A biaxial molecular magnet of spin 9/2 in a tilted field: bounds from sums of squares

A giant spin has the anisotropy D S_z² + E′(S_x² − S_y²), with D = −1 and E′ = 0.1, so that z is its easy axis and x its hard one. The Zeeman field is (10, 0, 1). On the 10 states of S = 9/2, with [S_x, S_y] = iS_z,
H = 0.1 S_x² − 0.1 S_y² − S_z² − 10 S_x − S_z.
Bound the lowest eigenvalue E.

Bounds are rounded outwards (lower ones down, upper ones up). Gaps and percentages come from the printed numbers, unless stated otherwise.

A coherent state along the unit vector n has ⟨S_x²⟩ = 18 n_x² + 2.25, so ⟨H⟩ = 1.8 n_x² − 1.8 n_y² − 18 n_z² − 45 n_x − 4.5 n_z − 2.25. At n = (√0.8151, 0, 0.43), E ≤ −46.673. At the unrounded minimum the curvatures of ⟨H⟩/S are 3.963 and 9.502, so harmonic fluctuations would lower its −46.6735 by (√9.502 − √3.963)²/4, to −46.9715 (uncertified). With m the projection on the unrounded best n, the states m = 7/2 and 5/2 lie 6.73 and 14.1 above m = 9/2, and |⟨9/2|H|5/2⟩| ≈ 2.08. Mixing m ≥ 5/2 gives E ≤ −46.9811 and m ≥ 1/2 gives E ≤ −47.0307.

Berezin–Lieb. H is an integral over coherent-state projectors, which resolve the identity, of a function found by S_x → 5.5 n_x and S_x² → 5.5·6 n_x² − 2.75. So E is at least that function's minimum on the sphere. The function is 3.3 n_x² − 3.3 n_y² − 33 n_z² − 55 n_x − 5.5 n_z + 2.75. Adding 36.63 (n² − 1) and completing squares, E ≥ 2.75 − 36.63 − 27.5²/39.93 − 2.75²/3.63 ≥ −54.903.

Real squares. Adding 1.17 times the Casimir S_x² + S_y² + S_z² = 24.75 gives H + 28.9575 = 1.27 S_x² + 1.07 S_y² + 0.17 S_z² − 10 S_x − S_z. Completing each square, E ≥ −28.9575 − 5²/1.27 − 0.5²/0.17 ≥ −50.114. Equality would need the sharp values S_x ≈ 3.94, S_y = 0 and S_z ≈ 2.94, against ΔS_y ΔS_z ≥ |⟨S_x⟩|/2 ≈ 1.97.

Complex squares are positive too, and bring in the commutators:
A = 1.182 S_x + 0.8 iS_y − 4.905, A†A = 1.397124 S_x² + 0.64 S_y² − 11.59542 S_x − 0.9456 S_z + 24.059025,
B = 0.082 S_z − 0.19 iS_y − 0.1, B†B = 0.0361 S_y² + 0.006724 S_z² − 0.01558 S_x − 0.0164 S_z + 0.01.
With 1.082 times the Casimir,
H + 26.7795 = 1.182 S_x² + 0.982 S_y² + 0.082 S_z² − 10 S_x − S_z = A†A/1.182 + B†B/0.082 + r S_y² − 4.905²/1.182 − 0.1²/0.082,
where r = 0.982 − 0.8²/1.182 − 0.19²/0.082 ≈ 0.00030 > 0. So E ≥ −26.7795 − 4.905²/1.182 − 0.1²/0.082 ≥ −47.256.

Diagonalization gives E ≤ −47.038689, which is about 0.365 below the best coherent state's −46.6735. Gaps are shares of that 0.365. The ground state's unrounded moments give ⟨A†A/1.182⟩ ≈ 0.11, ⟨B†B/0.082⟩ ≈ 0.10 and ⟨r S_y²⟩ ≈ 0.00042. The harmonic estimate is too high by 18%. The best sums of squares of polynomials of degree d in the spin give these bounds, beside the (uncertified) moments of their dual solutions. Each row has its own certificate, which isn't printed, so d = 1 can beat the rounded squares above.
d | operators | E ≥ | gap | ⟨S_x²⟩ | ⟨S_y²⟩ | ⟨S_z²⟩ | ⟨S_x⟩ | ⟨S_z⟩ | time
1 | 4 | −47.255656 | 59% | 17.59 | 0.90 | 6.26 | 4.15 | 1.21 | 20 ms
2 | 9 | −47.038701 | 0.0033% | 17.46 | 1.39 | 5.90 | 4.11 | 1.66 | 40 ms
exact | – | −47.038690 | – | 17.46 | 1.39 | 5.90 | 4.11 | 1.66 | –

For other spins, with the linear terms multiplied by S/4.5, the energy, that scale and each method's gap are below. The row S = 9/2 uses the figures above, and the others unrounded ones.
S | E ≤ | scale | Berezin–Lieb | real squares | d = 1 | d = 2
2 | −9.892 | 0.148 | 2740% | 865% | 203% | ≤0.01%
9/2 | −47.038 | 0.365 | 2155% | 843% | 59% | 0.0033%
9 | −183.434 | 0.647 | 2295% | 996% | 15% | ≤0.01%
18 | −724.825 | 1.15 | 2514% | 1151% | 5.2% | ≤0.01%